Moment hierarchy for the spin-1/2 Heisenberg model on the face-centred cubic lattice

Spins 1/2 sit on the infinite face-centred cubic lattice. Its 3D cell has one site (A), and A(1,0,0) is A shifted by (1,0,0) cells. Each cell's six bonds are equivalent, with J = 1: A–A(1,0,0), A–A(0,1,0), A–A(0,0,1), A–A(1,−1,0), A–A(1,0,1), A–A(0,1,1).
H = Σ J Sᵢ·Sⱼ counts each bond once, with ħ = 1. Bound the ground-state energy per site, e.

Bounds and proved ranges are rounded outwards (lower ends down, upper ends up), and a tiny safety margin can shift even round values. Gaps and percentages come from the printed numbers.

Let c be the mean of ⟨S·S⟩ over the bonds. Then e = 6c. Squares give a first bound. Their four-spin terms cancel by S×S = iS, and an unbonded pair is given its extreme S·S.
Let S be A's spin, and L the sum over A(1,0,0), A(−1,0,0), A(0,1,0), A(0,−1,0), A(0,0,1), A(0,0,−1), A(1,−1,0), A(−1,1,0), A(1,0,1), A(−1,0,−1), A(0,1,1), A(0,−1,−1). For U = −5S − 0.5 L + iS×L and V = 2.5 + S·L,
  0 ≤ U†·U + V² = 25 + 18S·L + L².
On average S·L = 12c and L² ≤ 30 + 48c, so 264c ≥ −55.
Multiplying by 1/44 gives e ≥ −1.2500.

Any state bounds e from above. These repeat a unit along the given cell vectors, perhaps with commuting or disjoint gates on top, so that interval arithmetic can evaluate them on the infinite lattice.
optimized unit | repeated by | e ≤
two unentangled spins | (1,0,0) (1,−1,1) (0,1,1) | −0.5 + 10⁻⁶
two spins with 12 commuting gates exp(−iθSᶻSᶻ), one a bond, in local axes | (1,0,0) (1,−1,1) (0,1,1) | −0.6767
one 16-site cluster | (3,0,1) (1,−2,1) (0,2,2) | −0.6259
one 16-site cluster joined by four 4-site gates | (3,0,1) (1,−2,1) (0,2,2) | −0.6738

The matrix ⟨P†Q⟩ over any list of operators is positive semidefinite in every state. A ground state averaged over symmetries keeps its energy, so entries can be equated under translations and 48 point operations, and many vanish or coincide by spin symmetries and time reversal. Optimizing over the remaining entries, or moments, is a semidefinite program, whose dual certificate is verified in interval arithmetic. The list is centred on A, with 1 included, and reach is the sum of an operator's sites' distances from the centre, in bonds. For example, with A, A(1,0,0), A(−1,0,0) as sites 0 to 2, the matrix's real part, summed over components, includes
P \ Q | S₀ | S₁ | S₂ | iS₀×S₁ | iS₀×S₂
S₀ | 3/4 | c | c | −c | −c
S₁ | c | 3/4 | ⟨S₁·S₂⟩ | c | 0
S₂ | c | ⟨S₁·S₂⟩ | 3/4 | 0 | c
iS₀×S₁ | −c | c | 0 | 3/8 − (1/2)c | (1/2)⟨S₁·S₂⟩
iS₀×S₂ | −c | 0 | c | (1/2)⟨S₁·S₂⟩ | 3/8 − (1/2)c

rung | operators added (how many) | moments | e ≥ | relative gap to −0.6767 | seconds
1 | Sᵢ to reach 1 (13) | 4 | −1.5001 | 122% | <0.1
2 | Sᵢ to reach 2 (55) | 15 | −1.5001 | 122% | <0.1
3 | Sᵢ·Sⱼ on bonds to reach 3 (120) | 72 | −1.1712 | 73% | 0.2
4 | Sᵢ×Sⱼ on bonds to reach 3 (120) | 179 | −0.8628 | 28% | 0.5
5 | rank-2 SᵢSⱼ on bonds to reach 3 (120) | 179 | −0.8628 | 28% | 0.7
6 | products of spins two steps apart to reach 2 (252) | 480 | −0.8263 | 22% | 3
7 | Sᵢ to reach 3 (147); Sᵢ·Sⱼ on bonds to reach 4 (216); Sᵢ×Sⱼ on bonds to reach 4 (216); rank-2 SᵢSⱼ on bonds to reach 4 (216) | 884 | −0.8050 | 19% | 10
Rank 2 is the symmetric traceless part of the tensor product, and pairs two steps apart get all three products. Three-spin products live on connected triples, as Sᵢ(Sⱼ·Sₖ) and Sᵢ·(Sⱼ×Sₖ).

Starting from rung 6's −0.8263, each group of operators is either dropped or extended by one shell, and the extensions' gains were used to choose rung 7:
operators | e ≥ if dropped | next reach (how many) | moments | e ≥ if extended
Sᵢ | −0.8463 | 3 (147) | 501 | −0.8058
Sᵢ·Sⱼ on bonds | −0.8264 | 4 (216) | 611 | −0.8263
Sᵢ×Sⱼ on bonds | −0.8463 | 4 (216) | 732 | −0.8247
rank-2 SᵢSⱼ on bonds | −0.8263 | 4 (216) | 863 | −0.8263
products of spins two steps apart | −0.8628 | 3 (828) | 1477 | −0.8225
three-spin products | absent | 2 (264) | 480 | −0.8248
Dropping products of spins two steps apart costs most, 0.0365 or 24% of that rung's gap. Of the extensions that were run, that of Sᵢ gains most, 0.0205 or 14% of that rung's gap. Adding Sᵢ·Sⱼ on bonds gained 0.3289 at first, but only 0.0001 of that is lost by dropping them now.

Rung 7 raises the −1.2500 worked out above to −0.8050, with a separate certificate that isn't printed. So −0.8050 ≤ e ≤ −0.6767, which is 0.1767 to 0.3050 below the unentangled state's −0.5. Diagonalizing 15 sites with periods (2,1,2) (2,−2,−1) (1,1,−1) gives an uncertified −0.6000, which the upper bound rules out for the infinite lattice. Minimizing and maximizing a mean under rung 6 and e ≤ −0.6767 bounds it too.
symmetry-averaged mean | rung 7, uncertified | proved range
S·S on A–A(1,1,1) (2 steps) | 0.124 | −0.049 to 0.247
S·S on A–A(1,1,0) (2 steps) | 0.040 | −0.094 to 0.116
S·S on A–A(2,1,1) (3 steps) | −0.080 | −0.201 to 0.075
S·S on A–A(1,1,−1) (3 steps) | −0.088 | ≥ −0.496

At other values of the spin S, rung 6 and a state with commuting gates, its repeating unit and angles chosen afresh for each row, give these bounds, beside the rung's uncertified means, all divided by S²:
S | e/S² ≥ | e/S² ≤ | relative gap | c | S·S on A–A(1,1,1)
1 | −2.6803 | −2.3445 | 14% | −0.45 | 0.52
3/2 | −2.4601 | −2.2273 | 10% | −0.41 | 0.51
2 | −2.3477 | −2.1696 | 8.2% | −0.39 | 0.50
5/2 | −2.2795 | −2.1352 | 6.8% | −0.38 | 0.49
3 | −2.2337 | −2.1124 | 5.7% | −0.37 | 0.49